Ground state of 5 logarithmic charges on the half-line x > −4 beside 2 fixed charges

5 classical unit charges move on the half-line x > −4, with the pair energy −ln|x − x′|. Each also has the energy U(x) = (1/2)x − 2 ln|x + 4| − 3 ln|x|, from a uniform field, a charge 2 fixed at −4 and a charge 3 fixed at 0. Find the lowest energy E₀, and how many charges lie on each side of 0.

Bounds, including the cost of any other n, are rounded outwards (lower ones down, upper ones up). Gaps come from the printed bounds.

With the order fixed, and the number n of charges left of 0, every term is convex, so the energy lies above its tangent plane and a stationary point is that sector's minimum. Following Stieltjes, let y = Π(x − x_i). The force on x_i from the other mobile charges is y″/(2y′), and must equal U′ = 1/2 − 2/(x + 4) − 3/x. So (x² + 4x)y″ + (−x² + 6x + 24)y′ vanishes at all 5 zeros of y, and is a multiple of y. The leading power fixes the factor as −5x + λ, with λ still free.

Moving −5xy to the left leaves a tridiagonal eigenvalue problem for λ:
1 ↦ 5x
x ↦ 4x² + 6x + 24
x² ↦ 3x³ + 14x² + 56x
x³ ↦ 2x⁴ + 24x³ + 96x²
x⁴ ↦ x⁵ + 36x⁴ + 144x³
x⁵ ↦ 50x⁵ + 200x⁴
The leading minors of λ minus this matrix, by the three-term recursion, are
λ
λ² − 6λ − 120
λ³ − 20λ² − 260λ + 1680
λ⁴ − 44λ³ − 68λ² + 9648λ − 5760
λ⁵ − 80λ⁴ + 1228λ³ + 17856λ² − 278208λ − 276480
λ⁶ − 130λ⁵ + 5028λ⁴ − 34744λ³ − 1157408λ² + 11704320λ + 14976000

The last has 6 real roots. Each gives a y with a different n, as isolating its zeros in interval arithmetic shows, so every sector is covered. Σx and E use the unrounded zeros.
λ | Σx | zeros | n | E, at least
−14.16 | 64.16 | 3.787, 7.174, 11.454, 17.004, 24.741 | 0 | −52.3135
−1.153 | 51.153 | −2.903, 5.448, 9.868, 15.482, 23.259 | 1 | −53.607018
12.436 | 37.564 | −3.227, −2.193, 7.808, 13.646, 21.529 | 2 | −51.2785
27.252 | 22.748 | −3.406, −2.638, −1.654, 11.12, 19.327 | 3 | −45.3329
43.688 | 6.312 | −3.525, −2.915, −2.143, −1.268, 16.163 | 4 | −35.5543
61.937 | −11.937 | −3.61, −3.11, −2.475, −1.749, −0.994 | 5 | −21.5649
Each sector attains its E, so −53.607018 ≤ E₀ ≤ −53.607017, with n = 1. Any other n costs at least 1.2 more. For n = 1, y ≈ x⁵ − 51.15x⁴ + 850.3x³ − 4674x² − 2701x + 56209.

Cluster bounds, for comparison. Averaging over all subsets of m charges, E is 20/(m(m − 1)) times the mean energy of a subset in the weaker field tU, with t = (m − 1)/4. The same equation gives a subset's minimum. The last column is the gap per pair, relative to the unit coupling.
m | t | best positions | minimum | factor | lower bound | gap
2 | 1/4 | 5.392, 20.244 | −5.72723 | 10 | −57.273 | 37%
3 | 1/2 | −2.889, 8.656, 19.902 | −16.70771 | 10/3 | −55.693 | 21%
4 | 3/4 | −2.898, 6.483, 12.847, 21.952 | −32.69748 | 5/3 | −54.496 | 8.9%